Cutting an acyclic C₁₃H₁₅ radical into fragments: lower bounds in the Hubbard model

The molecule is C₁₃H₁₅, with the SMILES [CH2]C(=C)C=CC=CC(C=C)=CC=C. Its 13 carbons, numbered in that order, have one π orbital each, and the 12 bonds are 1–2–3, 4–5–…–10, 11–12–13, 2–4 and 8–11. The Hamiltonian is H = −t Σ hᵢⱼ + U Σ nᵢ↑nᵢ↓, where hᵢⱼ = Σσ (c†ᵢσ cⱼσ + h.c.) hops along a bond. Here t = 1 and U = 3, so energies are in units of t.

We bound E₀, the lowest energy of this finite lattice model with 13 π electrons, using interacting pieces of at most five atoms.

Bounds are rounded outwards (lower ones down, upper ones up), unless marked “about”. Gaps and percentages come from the printed numbers.

From above, the best determinant found gives −7.069 and a matrix-product state of bond dimension 200 gives E₀ ≤ −8.268, with a hopping energy of −13.0. For a lower bound, put xᵢ = nᵢ − 1 and qᵢ = xᵢ²/2. Since Σxᵢ = 0, the on-site terms equal 3Σqᵢ. If H is cut into pieces, E₀ is at least the sum of their lowest eigenvalues, each taken over all electron numbers N and spins S (Anderson's bound).

Start with the bonds. Each term is shared equally among those of the 12 pieces that contain it. Like pieces share a row.

piece | how many | N, S | energy ≥
−h₁₂ + 3q₁ + q₂ | 2 | 2, 0 | −1.2361
−h₂₄ + q₂ + (3/2)q₄ | 4 | 2, 0 | −1.4704
−h₄₅ + (3/2)(q₄ + q₅) | 4 | 2, 0 | −1.3861
−h₉,₁₀ + (3/2)q₉ + 3q₁₀ | 2 | 2, 0 | −1.1697

So E₀ ≥ −2×1.2361 − 4×1.4704 − 4×1.3861 − 2×1.1697 = −16.2376. The pieces' ground states disagree: ⟨q₉⟩ is 0.127 in {9, 10} but 0.175 in {8, 9} (the symmetry-averaged trial state has 0.128). Moving a little of a term to the piece where it contributes the higher energy raises the sum.

The next table tunes the shares, then adds a free-electron piece that spans the whole graph (its minimum is −Σ|one-electron levels|), and then lets overlapping pieces trade terms Sᵢ·Sⱼ, xᵢxⱼ and longer hops that cancel in the sum. A piece that lies inside a larger one is dropped.

pieces | how many | atoms in each | equal | tuned | free piece | trades | gap/hopping energy | seconds
bonds | 12 | 2 | −16.238 | −16.155 | −12.533 | −12.533 | 33% | 1.6
stars (an atom and its neighbours) | 9 | 3–4 | −10.247 | −9.264 | −9.264 | −9.198 | 7.2% | 4.1
connected triples | 13 | 3 | −11.001 | −10.092 | −9.975 | −9.898 | 13% | 3.6
connected sets of four | 14 | 4 | −11.067 | −9.047 | −9.047 | −8.810 | 4.2% | 10
bonds with all their neighbours | 8 | 4–5 | −10.372 | −8.904 | −8.904 | −8.711 | 3.4% | 9.8

For the bonds with all their neighbours, the three steps remove 70%, 0% and 9% of the equal shares' gap. Without the free piece, the tuned bonds do worse than simply dropping U, which gives about −15.23.

Here is a whole certificate on the bonds with all their neighbours, with the shares from the column “tuned” rounded. Two pieces are left with no terms. A piece's slack is its mean in the trial state less its bound.

piece | copies | N, S | energy ≥ | slack
−(h₁₂ + h₂₃ + h₂₄) − 0.3h₄₅ + 3(q₁ + q₂ + q₃) + 2.15q₄ − 0.4q₅ | 1 | 4, 1 or 6, 1 | −2.273 | 0.084
−0.7(h₄₅ + h₅₆) − 0.15h₆₇ + 0.85q₄ + 3.05q₅ + 1.4q₆ − 0.25q₇ | 1 | 3, 1/2 or 5, 1/2 | −1.237 | 0.162
−0.3h₅₆ − 0.5h₆₇ − 0.15h₇₈ + 0.35q₅ + 1.4q₆ + 1.3q₇ − 0.15q₈ | 1 | 4, 0 | −0.770 | 0.110
−0.35h₆₇ − 0.6h₇₈ − 0.25h₈₉ − 0.4h₈,₁₁ + 0.2q₆ + 2q₇ + 1.95q₈ − 0.05q₉ + 0.45q₁₁ | 1 | 4, 0 or 6, 0 | −1.146 | 0.159
−0.25h₇₈ − 0.75h₈₉ − 0.3h₈,₁₁ − h₉,₁₀ − 0.05q₇ + 1.55q₈ + 3.05q₉ + 3q₁₀ + 0.25q₁₁ | 1 | 5, 1/2 | −1.725 | 0.078
−0.3h₈,₁₁ − (h₁₁,₁₂ + h₁₂,₁₃) − 0.35q₈ + 2.3q₁₁ + 3(q₁₂ + q₁₃) | 1 | 4, 0 | −1.794 | 0.084

So E₀ ≥ −2.273 − 1.237 − 0.770 − 1.146 − 1.725 − 1.794 = −8.945. The slacks add up to 0.677, which is this certificate's gap, and 24% of that lies in the piece on {4, 5, 6, 7}. The best entry in the table of all the cuts gives −8.711 ≤ E₀ ≤ −8.268.